Entropy of the six-colouring problem on the medial bow-tie lattice

The infinite medial bow-tie lattice has sites A to E in each cell (x,y). The bonds are A–B, A–C, A–D(0,−1), A–E(0,−1), B–C, B–C(−1,0), B–D, C–E, D–E, D–E(−1,0) and their translates, where a bare letter means cell 0. Each site has one of the colours a, b, c, d, e, f, and δᵢⱼ is 1 for equal colours and 0 otherwise. The Boltzmann weight has a factor (1 − δᵢⱼ) for each bond. Z sums these weights on a box of N sites with free boundaries. Bound p = lim (ln Z)/N, the entropy per site.

Bounds are rounded outwards (lower ones down, upper ones up). Gaps and percentages come from the printed numbers.

Give the states a, b, c, d, e, f independent probabilities (0, 0, 0, 1, 0, 0) on A; (0, 0, 0, 0, 1/2, 1/2) on B and E; (1/3, 1/3, 1/3, 0, 0, 0) on C and D, which breaks no exclusion. No state has an entropy above p, so p ≥ 0.7167.

Order the sites by y, then x, then letter, and write the weight as a product of one factor W per site, which depends on that site and on a few earlier ones, its shield. Summing over the last site turns its W into a number R(shield), and so on backwards, so each site multiplies Z by between min R and max R. Moving a positive factor from some sites in one W to their translates in another leaves p unchanged, and can make R more even. Each site is numbered 0, and its shield 1, 2, … is the first k of its list.
A: E(0,−1), D(0,−1), C(−1,0), E(−1,0), D(1,−1), E(1,−1), D(2,−1)
B: A, C(−1,0), E(−1,0), D(1,−1), E(1,−1), D(−1,0), D(2,−1)
C: B, A, D(1,−1), E(1,−1), E(−1,0), D(2,−1), E(2,−1)
D: B, E(−1,0), C, D(−1,0), D(1,−1), E(1,−1), D(2,−1)
E: D, C, D(1,−1), E(1,−1), D(−1,0), E(−1,0), D(2,−1)
Shield states are listed up to permuting the colours. States that break an exclusion within the shield cannot occur, and are left out.

With nothing moved, only the sites that interact with site 0 matter.
A: With the exclusion already obeyed on 1–2, W = (1 − δ₀₁)(1 − δ₀₂), and R = 4 always.
B: W = (1 − δ₀₁)(1 − δ₀₂), so R(aa) = 5, R(ab) = 4.
C: With the exclusion already obeyed on 1–2, W = (1 − δ₀₁)(1 − δ₀₂), and R = 4 always.
D: W = (1 − δ₀₁)(1 − δ₀₂), so R(aa) = 5, R(ab) = 4.
E: W = (1 − δ₀₁)(1 − δ₀₂), so R(aa) = 5, R(ab) = 4.
Hence 4 × 4 × 4 × 4 × 4 ≤ e^(5p) ≤ 4 × 5 × 4 × 5 × 5, and 1.386 ≤ p ≤ 1.521.

At k = 3, move factors from 1,2 of B to 0,3 of A; 1,2 of D to 0,3 of B and 1,2 of E to 0,3 of D.
A: With the exclusion already obeyed on 1–2, W = (1 − δ₀₁)(1 − δ₀₂) · (5/4)^δ₀₃, so R(aba) = R(abb) = 4, R(abc) = 5/4 + 3 = 17/4.
B: With the exclusion already obeyed on 2–3, W = (1 − δ₀₁)(1 − δ₀₂) · (4/5)^(−δ₀₃ + δ₁₂), so R(aab) = 1 + 4×4/5 = 21/5, R(aba) = 4, R(abc) = 5/4 + 3 = 17/4.
C: With the exclusion already obeyed on 1–2, W = (1 − δ₀₁)(1 − δ₀₂), and R = 4 always.
D: With the exclusion already obeyed on 1–3, W = (1 − δ₀₁)(1 − δ₀₂) · (4/5)^(−δ₀₃ + δ₁₂), so R(aab) = 1 + 4×4/5 = 21/5, R(abb) = 4, R(abc) = 5/4 + 3 = 17/4.
E: W = (1 − δ₀₁)(1 − δ₀₂) · (4/5)^δ₁₂, and R = 5×4/5 = 4 always.
Hence 4 × 4 × 4 × 4 × 4 ≤ e^(5p) ≤ 17/4 × 17/4 × 4 × 17/4 × 4, and 1.386 ≤ p ≤ 1.423.

At k = 4, move factors from 1,3 of A to 4,0 of C; 2,3 of A to 3,0 of C; 1,2 of B to 0,3 of A; 1,3 of B to 0,4 of A; 1,2 of D to 0,3 of B and 1,2 of E to 0,3 of D.
A: With the exclusion already obeyed on 1–2 and 3–4, W = (1 − δ₀₁)(1 − δ₀₂) · (18/17)^(−δ₀₄ + δ₁₃ + δ₂₃) · (16/13)^δ₀₃, so R(abab) = R(abba) = 4×18/17 = 72/17, R(abac) = R(abbc) = 1 + 3×18/17 = 71/17, R(abca) = R(abcb) = 16/13 + 3 = 55/13, R(abcd) = 16/13 + 17/18 + 2 = 977/234.
B: With the exclusion already obeyed on 2–3, W = (1 − δ₀₁)(1 − δ₀₂) · (13/16)^(−δ₀₃ + δ₁₂) · (18/17)^δ₁₃, so R(aaba) = R(aabb) = R(aabc) = 1 + 4×13/16 = 17/4, R(abaa) = R(abab) = R(abac) = 4×18/17 = 72/17, and otherwise R = 55/13.
C: With the exclusion already obeyed on 1–2 and 3–4, W = (1 − δ₀₁)(1 − δ₀₂) · (17/18)^(δ₀₃ + δ₀₄), so R(abab) = R(abba) = 4, R(abcd) = 2×17/18 + 2 = 35/9, and otherwise R = 71/18.
D: With the exclusion already obeyed on 1–3 and 2–4, W = (1 − δ₀₁)(1 − δ₀₂) · (13/16)^δ₁₂ · (5/4)^δ₀₃, so R(aabb) = R(aabc) = 65/64 + 4×13/16 = 273/64, R(abba) = R(abbc) = 4, R(abca) = R(abcc) = R(abcd) = 5/4 + 3 = 17/4.
E: With the exclusion already obeyed on 3–4, W = (1 − δ₀₁)(1 − δ₀₂) · (4/5)^δ₁₂, and R = 5×4/5 = 4 always.
Hence 977/234 × 55/13 × 35/9 × 4 × 4 ≤ e^(5p) ≤ 72/17 × 17/4 × 4 × 273/64 × 4, and 1.400 ≤ p ≤ 1.423.

Next, arbitrary moved factors are optimized for each side separately, the lower one by a local search. The upper bound is then the Markov entropy decomposition, which replaces the entropy per site by that of a site given its shield. Gaps are relative to Δ ≈ 1.41, the midpoint of the best bounds.
k | shield states | p ≥ | p ≤ | gap/Δ | time
2 | 8 | 1.386 | 1.521 | 9.6% | 0.1 s
3 | 17 | 1.386 | 1.422 | 2.6% | 0.3 s
4 | 41 | 1.404 | 1.420 | 1.1% | 0.6 s
5 | 138 | 1.4128 | 1.4160 | 0.23% | 6 s
6 | 415 | 1.41357 | 1.41444 | 0.062% | 0.4 s
7 | 1,538 | 1.41389 | 1.41434 | 0.032% | 2 s

The Bethe approximation, 1.4271, lies 0.90% of Δ above the best upper bound. At k = 6, the upper bound is 1.521 with nothing moved, no better with one-site factors, 1.41466 with pairs, 1.41447 with triples and 1.41444 with four-site factors, as with all factors.